A ground-state bootstrap for the domain-wall-conserving Ising chain

Each site n ∈ ℤ has a spin ½, with Pauli matrices Xₙ, Yₙ, Zₙ, and

H = Σₙ [−Zₙ + XₙZₙ₊₁Xₙ₊₂ + 0.5 XₙXₙ₊₁ − 0.5 Xₙ].

Without a trial state, bound ⟨XₙZₙ₊₁Xₙ₊₂⟩ and the energy per site, e, in every translation-invariant ground state.

Bounds are rounded outwards (lower ones down, upper ones up). Widths and percentages come from the printed bounds.

A ground state is stationary and no local operator A can lower its energy, so ⟨[H, A]⟩ = 0 and ⟨A†[H, A]⟩ ≥ 0. Here

[H, Xₙ] = 2i(−Yₙ + Xₙ₋₁YₙXₙ₊₁),
[H, Yₙ] = 2i(Xₙ − 0.5Zₙ + 0.5Xₙ₋₁Zₙ + 0.5ZₙXₙ₊₁ + Xₙ₋₂Zₙ₋₁Zₙ − Xₙ₋₁XₙXₙ₊₁ + ZₙZₙ₊₁Xₙ₊₂),
[H, Zₙ] = 2i(0.5Yₙ − 0.5Xₙ₋₁Yₙ − 0.5YₙXₙ₊₁ − Xₙ₋₂Zₙ₋₁Yₙ − YₙZₙ₊₁Xₙ₊₂).

A semidefinite program over locally translation-invariant density matrices on four spins gives only ⟨XₙZₙ₊₁Xₙ₊₂⟩ ≥ −1. Each line adds one equation, or the real part of one inequality, rescaled and with its strings translated to the origin. It was picked for its gain and brevity, from up to 12 violated ones tried at that step. Its value at the previous optimum and the program's new bound follow.
- A = X₁Y₂: ⟨Z₁ − X₁Z₂ − 2Y₁Y₂ + X₁Z₂X₃ + 2X₁Z₂Z₃X₄⟩ = 0 (was −1.00), and now ⟨XₙZₙ₊₁Xₙ₊₂⟩ ≥ −0.960.
- A = Z₁Y₂: ⟨Y₁Y₂ + 2Z₁X₂ − Z₁Z₂ + 2X₁Z₃ − X₁Y₂Y₃ + Z₁Z₂X₃ − 2X₁Z₂Y₃Y₄ + 2Z₁Z₂Z₃X₄⟩ = 0 (was −0.37), and now ⟨XₙZₙ₊₁Xₙ₊₂⟩ ≥ −0.957.
- A = X₁Y₂Z₃X₄: ⟨2X₁Z₂ − X₁Y₂Y₃ + Z₁Z₂X₃ + 2X₁X₂Z₃X₄ + X₁Y₂Y₃X₄ − 2X₁Y₂Z₃Y₄ − X₁Z₂Z₃X₄ − 2Y₁Y₂Z₃X₄⟩ = 0 (was 0.61), and now ⟨XₙZₙ₊₁Xₙ₊₂⟩ ≥ −0.951.
- A = Y₁: ⟨2X₁ − Z₁ + X₁Z₂ + Z₁X₂ − 2X₁X₂X₃ + 2X₁Z₂Z₃ + 2Z₁Z₂X₃⟩ = 0 (was 0.23), and now ⟨XₙZₙ₊₁Xₙ₊₂⟩ ≥ −0.949.

Starting afresh from ⟨XₙZₙ₊₁Xₙ₊₂⟩ ≤ 1:
- A = Z₁Z₂: ⟨X₁ − X₁X₂ − 4X₁Z₂X₃⟩ ≥ 0 (was −4.00), and now ⟨XₙZₙ₊₁Xₙ₊₂⟩ ≤ 0.240.
- A = Y₂ − Y₁Z₂ − iZ₁X₂: ⟨4X₁ + 2Z₁ + 2X₁X₂ + X₁Z₂ + 2Y₁Y₂ − Z₁X₂ − 14X₁Z₂X₃⟩ ≥ 0 (was −4.81), and now ⟨XₙZₙ₊₁Xₙ₊₂⟩ ≤ 0.169.
- A = Y₁: ⟨2X₁ − Z₁ + X₁Z₂ + Z₁X₂ − 2X₁X₂X₃ + 2X₁Z₂Z₃ + 2Z₁Z₂X₃⟩ = 0 (was 3.54), and now ⟨XₙZₙ₊₁Xₙ₊₂⟩ ≤ 0.150.
- A = Z₁X₂ + iZ₁Y₂: ⟨3X₁ + 4Z₁ − 4X₁X₂ − 2X₁Z₂ + 2X₁X₂Z₃ − 8X₁Z₂X₃ + 4X₁Z₂X₃Z₄⟩ ≥ 4 (was 0.43), and now ⟨XₙZₙ₊₁Xₙ₊₂⟩ ≤ 0.137.

Starting afresh from e ≤ 1.443:
- A = X₁X₂ + 2iX₁Y₂ − Y₁Y₂: ⟨3X₁ + 16Z₁ − 5X₁X₂ − 2Z₁X₂ − 8Z₁Z₂ + 4X₁X₃ − 12X₁Z₂X₃ + 2Z₁X₂X₃ + 4Z₁X₂Z₃X₄⟩ ≥ 8 (was −27.07), and now e ≤ 0.403.
- A = Y₂ + Z₁Y₂: ⟨3X₁ + 4Z₁ − 4X₁X₂ + 2Z₁X₂ + 4Z₁Z₂ − 4X₁X₃ − 12X₁Z₂X₃ − 2Z₁X₂X₃ − 4Z₁X₂Z₃X₄⟩ ≥ 0 (was −12.89), and now e ≤ −0.051.
- A = X₂ − iY₁X₂ + 2Z₁X₂: ⟨15X₁ + 13Z₁ − 10X₁X₂ + X₁Z₂ + Z₁X₂ + 8Z₁Z₂ − 2X₁X₂X₃ − 14X₁Z₂X₃ + 2X₁Z₂Z₃ − 2Z₁Z₂X₃⟩ ≥ 4 (was −7.61), and now e ≤ −0.259.

The state may be averaged over complex conjugation and over the Pauli strings that commute with H, which settles many equations. With the remaining ones that fit the window (for single strings A within it), and the inequalities of all A on k adjacent spins, the bounds are as follows. Widths are those of e, relative to the estimate |e| ≈ 1.33175 from the trial state below.

spins | k | equations | ⟨XₙZₙ₊₁Xₙ₊₂⟩ | e | width / |e| | time
3 | 1 | 2 | −0.993 to 0.336 | −1.511 to 0.086 | 120% | 0.06 s
4 | 2 | 8 | −0.948 to −0.044 | −1.437 to −0.566 | 65% | 0.1 s
5 | 3 | 36 | −0.903 to −0.152 | −1.3969 to −1.055 | 26% | 1 s
6 | 3 | 152 | −0.842 to −0.228 | −1.374 to −1.097 | 21% | 33 s

A matrix-product state of bond dimension 32 has ⟨XₙZₙ₊₁Xₙ₊₂⟩ = −0.6141 and proves e ≤ −1.33175. On five spins:

conditions | ⟨XₙZₙ₊₁Xₙ₊₂⟩
equations only | −0.904 to 0.854
equations, k = 1 | −0.904 to 0.210
equations, k = 2 | −0.904 to −0.089
equations, k = 3 | −0.903 to −0.152
e ≤ −1.33175 only | −0.868 to −0.335
equations, k = 3, e ≤ −1.33175 | −0.754 to −0.439

The interval from commutators, of width 0.751, is 1.4 times wider than the one from the trial energy, of width 0.533. On five spins positivity alone gives e ≥ −1.4049, and commutators raise that to −1.3969, closing about 11% of its gap to −1.33175. Without a trial state, the best bounds are −0.842 ≤ ⟨XₙZₙ₊₁Xₙ₊₂⟩ ≤ −0.228 and −1.374 ≤ e ≤ −1.097. They come from the first table's row for six spins. The programs' certificates are not printed.